Error bounds on the C4–N9 π bond order in pyrazinamide

Pyrazinamide, C₅H₅N₃O, has the SMILES NC(=O)c1cnccn1, whose order numbers its heavy atoms. It is held planar, with these (y, z) in Å: N1 (−0.89, 2.41), C2 (0.32, 1.79), O3 (1.40, 2.37), C4 (0.24, 0.28), C5 (1.41, −0.47), N6 (1.39, −1.81), C7 (0.19, −2.38), C8 (−0.99, −1.63), N9 (−0.97, −0.29), H on N1 (−1.74, 1.86), H on N1 (−0.92, 3.42). The other hydrogens lie on the outer bisectors, with C–H = 1.09 Å. Ĥ is the Coulomb Hamiltonian of 8 of its 10 valence π electrons (56 electrons in all are frozen) in 8 orbitals: π₂² π₃² π₄² π₅² of Hartree–Fock (RHF) in 6-31G, and the 4 virtual π combinations closest to the STO-3G space. Its rounded integrals define a finite-basis problem, not the continuum one. Energies are in mEh, with totals counted from E(RHF) = −430.272 Eh. The Fock levels are π₂ −567, π₃ −455, π₄ −413 (63% on N1), π₅ −383 (25% on C8), π₆ 125 (26% on N9), π₇ 160 (37% on C5), π₈ 282 (40% on C2) and π₉ 411 (22% on C4). Percentages are uncertified weights of orbitals on atoms and, below, of vectors in excitations i → a of the RHF determinant (only the largest are listed).

ψ is the lowest of 1764 ¹A′ states (in Cs), and A is the C4–N9 π bond order, ½(u†v + v†u) summed over spin, for their atomic p_x orbitals u and v. Operators are projected on these states. Atomic orbitals are the valence STO-3G functions, projected on all valence π orbitals, inactive ones included, and Löwdin-orthogonalized. Enclose ⟨A⟩ in ψ from the means E, a and standard deviations σ, Δ of Ĥ, A in trial states φ: the normalized Møller–Plesset wavefunctions through a given order. A sharp floor under the second level may be used. Bounds are rounded outwards. Widths are taken from the printed bounds; other table entries, intermediate steps and diagnostics use unrounded values.

As an exception, ratios quoted in the text come from the printed numbers. Bounds on sin θ are rounded up, and the worst-case cos θ down.

The one-electron matrix of A has the rounded eigenvalues −0.499, 0 (×6), 0.333, and the frozen electrons add 0.332. Filling the unrounded ones from either end with 4 pairs gives A₋ = −0.67 ≤ A ≤ A₊ = 1. Shell by shell, RHF gives 0.3322 (frozen electrons) + 2×0.0206 (π₂) + 2×0.1445 (π₃) + 2×0.0024 (π₄) − 2×0.0099 (π₅) ≈ 0.65. The determinant's Δ² = 2×0.127² (π₅ → π₆) + 2×0.0930² (π₃ → π₇) + 2×0.0930² (π₅ → π₉) + 2×0.0905² (π₃ → π₉) + 2×0.0686² (π₃ → π₈) + 2×0.0631² (π₅ → π₇) + … ≈ 0.344², and its σ² = 250² is 12% π₃ π₅ → π₆ π₇, 9.0% π₃² → π₆² and 7.4% π₅² → π₇². The second ¹A′ level (48% π₅ → π₆), rounded down, is β = 179. A verified Cholesky factorization of Ĥ − β plus a rank-one term proves that only ψ lies below it (this step needs the whole matrix, and is not timed below).

Write ψ = φ cos θ + χ sin θ, with χ ⊥ φ. Any admixture of levels above β adds to the spread of φ's energy, so (Temple, Eckart) tan θ ≤ σ/(β − E), which for order 1 is 99.55/(179 + 60.7): at worst, sin θ = 0.3836 and cos θ = 0.9234. If B ⪰ 0 has mean b in φ, Cauchy–Schwarz gives ⟨B⟩ ≥ ⟨ψ|B|φ⟩²/b ≥ (b cos θ − Δ sin θ)²/b for a positive bracket (Weinhold). Here a = 0.639 and Δ = 0.3615. For B = A + 0.67 the bracket is 1.309×0.9234 − 0.3615×0.3836 = 1.070, so ⟨A⟩ ≥ −0.67 + 1.070²/1.309 ≈ 0.20. For B = 1 − A the bracket is 0.361×0.9234 − 0.3615×0.3836 = 0.195, so ⟨A⟩ ≤ 1 − 0.195²/0.361 ≈ 0.90.

The same steps for each trial state, with the milliseconds taken to find it, give:
φ | dimension | ms | E | σ | a | Δ | sin θ ≤ | lower | upper
RHF | 1 | <0.1 | 0.0 | 250 | 0.648 | 0.344 | 0.814 | −0.50 | A₊
order 1 | 153 | 2 | −60.7 | 99.5 | 0.639 | 0.362 | 0.384 | 0.20 | 0.90
order 2 | 1195 | 3 | −70.6 | 51.0 | 0.633 | 0.375 | 0.201 | 0.43 | 0.78
order 3 | 1747 | 4 | −73.2 | 27.3 | 0.630 | 0.384 | 0.108 | 0.53 | 0.72
order 4 | 1764 | 5 | −73.9 | 14.6 | 0.628 | 0.389 | 0.0577 | 0.579 | 0.673
order 6 | 1764 | 7 | −74.2 | 3.96 | 0.627 | 0.392 | 0.0157 | 0.614 | 0.640
order 8 | 1764 | 9 | −74.2 | 0.969 | 0.6270 | 0.393 | 0.00383 | 0.6240 | 0.6301

The RHF value, 0.64758, is first excluded by order 6, and order 8 proves that correlation in this space lowers ⟨A⟩ by 0.0174 to 0.0236. The width at order 8 is 30% of 0.0205, the distance from RHF's 0.6476 to the uncertified true 0.6271.

Diagonalization (uncertified) gives E₀ = −74.19 and ⟨A⟩ = 0.62709, and locates the slack. For some of the trial states, the table compares the bound on sin θ that an exact E₀ would allow with the true value, and then shows what the error χ is made of and how much it changes ⟨A⟩:
φ | E − E₀ | Eckart's √((E − E₀)/(β − E₀)) | true sin θ | χ | unsigned cosine of χ and (A − a)φ | linear term, sin 2θ ⟨χ, Aφ⟩ | ⟨A⟩ − a
order 1 | 13 | 0.24 | 0.15 | 75% doubles | 0.067 | −0.0069 | −0.012
order 2 | 3.6 | 0.12 | 0.076 | 67% doubles | 0.083 | −0.0047 | −0.0061
order 3 | 0.97 | 0.062 | 0.039 | 61% doubles | 0.085 | −0.0026 | −0.0029
order 4 | 0.26 | 0.032 | 0.020 | 55% doubles | 0.074 | −0.0011 | −0.0012
order 6 | 0.016 | 0.0080 | 0.0045 | 39% doubles | 0.022 | −8.0×10⁻⁵ | −8.5×10⁻⁵

At order 2, the bound on sin θ is 2.6 times the truth: it allows for an error only 253 above E₀, while the root-mean-square excitation is 673. For order 2, (A − a)φ is 86% singles and χ mainly doubles, and taking the two as parallel overstates the linear term 12-fold.

With order 8's sin θ ≤ 0.00383, the same quantity at some other places is bounded too:
place | range | RHF | a | Δ | lower | upper
N1–C2 | [−0.77, 1] | 0.519 | 0.5121 | 0.428 | 0.5088 | 0.5155
C2–O3 | [−0.75, 1] | 0.7887 | 0.7749 | 0.340 | 0.7722 | 0.7775
C2–C4 | [−0.66, 1] | 0.2237 | 0.2161 | 0.404 | 0.2130 | 0.2193
C4–C5 | [−0.73, 1] | 0.6449 | 0.6282 | 0.393 | 0.6251 | 0.6312
C5–N6 | [−0.83, 1] | 0.663 | 0.6326 | 0.428 | 0.6292 | 0.6359
N6–C7 | [−0.86, 1] | 0.6782 | 0.6432 | 0.432 | 0.6399 | 0.6466
C7–C8 | [−0.86, 1] | 0.6435 | 0.6196 | 0.431 | 0.6162 | 0.6229

This proves the order C2–C4 < N1–C2 < C7–C8 < {C4–N9, C4–C5, C5–N6} < N6–C7 < C2–O3.